The saturation field of the spin-(½, 3/2) Heisenberg sawtooth chain

Each cell n ∈ ℤ has spins aₙ and bₙ of lengths ½ and 3/2 (ħ = 1), and

H = H₀ − h Sᶻ_total, with H₀ = Σₙ [aₙ·bₙ + bₙ·aₙ₊₁ + 0.25 aₙ·aₙ₊₁].

Bracket h_sat, the least h at which the polarized state is a ground state.

Upper bounds are rounded up, after adding a tiny safety margin.

The polarized state has ⟨H₀⟩ = 2 × 3/4 + 0.25 × 1/4 = 1.5625 per cell. A magnon (one spin lowered by a step) of momentum k costs an eigenvalue of h + T, where the Hermitian matrix T has

T_aa = −3.25 + 0.25 cos k, T_bb = −1, T_ab = 0.5√3 (1 + e^(−ik)).

With u = cos k, det(h + T) = h² + 0.25uh − 4.25h − 1.75u + 1.75. This is h(h − 4) at k = 0 and (h − 1)(h − 3.5) at k = π. Over all k, the largest root in h occurs at k = 0. Below it a magnon lowers the energy, so h_sat ≥ h₁ = 4, where det(h + T) = −0.75(u − 1).

For each spin let ν = s − Sᶻ and β = S⁺/√(2s). Then, summing the quadratic form over sites, H = const + β†(h + T)β + V, with

V = Σₙ [ν(aₙ)ν(bₙ) + ν(bₙ)ν(aₙ₊₁) + 0.25 ν(aₙ)ν(aₙ₊₁) + (h − 1) ν(bₙ)(ν(bₙ) − 1)/3].

At h = 4, with |A|² = A†A, β†(h + T)β = Σₙ [(1/4) |a⁺ₙ + 2b⁺ₙ + a⁺ₙ₊₁|² + (1/8) |a⁺ₙ − a⁺ₙ₊₁|²]. Every part is nonnegative at h₁, so h_sat = h₁ exactly.

For comparison, H is the sum of the translates of

K = a₁·b₁ + b₁·a₂ + (1/4) a₁·a₂ − h[(1/2) (aᶻ₁ + aᶻ₂) + bᶻ₁],

whose polarized state lies below all its states with 1, 2, 3 and 4 magnons beyond h ≈ 4.00000, 3.457, 1.600 and 0.762 respectively (no larger number needs more than the highest of these), so h_sat ≤ 4.00001.

With coupling g on aₙ·aₙ₊₁, the cluster b₁…b₃ confirms each h₁ as h_sat to 0.00001:

g | h₁ | reached at
−0.25 | 4 | k = 0
0.125 | 4 | k = 0
0.375 | 4 | k = 0
0.5 | 4 | every k
0.75 | 4.5 | k = π
1 | 5 | k = π